Quantum bond vibrations in a C₁₄H₁₂⁺ skeleton with two six-membered rings

In a Su–Schrieffer–Heeger model without Coulomb terms, 13 π electrons in all, each of spin ½, move on 14 carbon atoms, bonded along 1–2–3–4–5–6–7–8–9–10–11–12–13–14–5, 7–12. The one-electron matrix h has −t on each of the 15 bonds, and each t is the coordinate of its own untruncated oscillator, with the potential (t − 1)²/κ and the quantum ω. In units of an unstrained bond's hopping, κ = 0.5 and ω = 0.05. Enclose the ground energy E, counted from the free oscillators' zero-point energy.

Bounds are rounded outwards (lower ones down, upper ones up), and both terms of a bond's energy are rounded so as to lower it. The tables' gaps come from the printed numbers.

At t = 1, det(x + h) = x¹⁴ − 15x¹² + 86x¹⁰ − 242x⁸ + 355x⁶ − 263x⁴ + 86x² − 9. The occupied Hückel levels are −2.346, −1.883, −1.521, −1.312, −1.107, −0.703, −0.437, the last singly, which before rounding give −18.184. A Lewis structure that doubles 1–2, 3–4, 5–14, 6–7, 8–9, 10–11, at t = 1.5, gives E ≤ −6·2.5 = −15.

At any geometry the electrons' energy is at least −tr|X| − μ, with X = h − μ, and tr|X| ≤ tr(A + XA⁻¹X)/2 for every matrix A > 0. That is quadratic in the t's, so H lies above a set of softened harmonic oscillators. For μ = 0 and a diagonal A, each atom adds −A/2. A bond gains −ct², with c the mean of 1/A on its two atoms, and its ground energy is −c/(1 − κc) + (ω/2)(√(1 − κc) − 1).
A = 2, as in McClelland's bound, gives E ≥ −14·1 − 15(0.6667 + 0.0034) = −24.0515. Better, take A = 1.4 on the one atom with one bond, 1.9 on the ten atoms with two bonds and 2.3 on the three atoms with three bonds:
one bond of type 1–2: c = 165/266, 1 − κc = 367/532, energy −0.8992 − 0.0043
six bonds of type 2–2: c = 10/19, 1 − κc = 14/19, energy −0.7143 − 0.0036
seven bonds of type 2–3: c = 210/437, 1 − κc = 332/437, energy −0.6326 − 0.0033
one bond of type 3–3: c = 10/23, 1 − κc = 18/23, energy −0.5556 − 0.0029
So E ≥ −(1·1.4 + 10·1.9 + 3·2.3)/2 − 1·0.9035 − 6·0.7179 − 7·0.6359 − 1·0.5585 = −23.8707.

From above, relaxing the bonds to t = 1 + κp, with p the bond order, moves the levels to −3.02, −2.45, −2.02, −1.72, −1.43, −0.98, −0.60, at an elastic cost of 2.828. From the unrounded levels, that determinant gives E ≤ −21.003, and mixing in states with one phonon and one electron–hole pair gives E ≤ −21.025 (20 ms). The tables give upper minus lower bound relative to the upper bound's gain over Hückel, here 2.841. The choice A = |X|, with μ at the Fermi level, makes the inequality exact at one geometry, but here μ lies on the half-filled level, so |X| is singular. The first two rows are worked above, and the last bound is a separate certificate with a full matrix A.
A | E ≥ | gap
a number | −24.0515 | 107%
by number of bonds | −23.8707 | 100%
optimized (20 ms) | −21.215 | 6.7%

The optimized A leaves frequencies of 0.23, 0.40, 0.53, 0.58, 0.59, 0.61, 0.66, 0.71, 0.76, 0.78, 0.82, 0.82, 0.84, 0.85, 0.86 times ω. Against the determinant it loses 0.212, 41% of that in the potential's minimum and 59% in zero-point energy, while the phonon admixture gains 0.022. Uncertified:
bonds | relaxed t | mean t in the lower bound
1–2 | 1.40 | 1.40
2–3, 4–5, 7–8 | 1.26 | 1.26
3–4 | 1.33 | 1.34
5–6 | 1.28 | 1.28
5–14, 7–12 | 1.25 | 1.25
6–7, 11–12 | 1.30 | 1.29
8–9 | 1.36 | 1.36
9–10 | 1.30 | 1.30
10–11 | 1.34 | 1.34
12–13 | 1.24 | 1.25
13–14 | 1.39 | 1.38

one change | range of relaxed t | E ≥, optimized A | E ≤ | gap
ω = 0.03 | as above | −21.164 | −21.016 | 5.2%
ω = 0.3 | as above | −21.714 | −21.113 | 21%
ω = 0.5 | as above | −22.043 | −21.170 | 29%
ω = 1 | as above | −22.773 | −21.281 | 48%
κ = 0.1 | 1.05 to 1.08 | −18.815 | −18.751 | 11%
κ = 0.2 | 1.10 to 1.16 | −19.418 | −19.319 | 8.7%
κ = 0.3 | 1.15 to 1.24 | −20.018 | −19.887 | 7.7%
κ = 1.2 | 1.54 to 2.02 | −25.444 | −25.018 | 6.2%
κ = 1.5 | 1.65 to 2.30 | −27.288 | −26.738 | 6.4%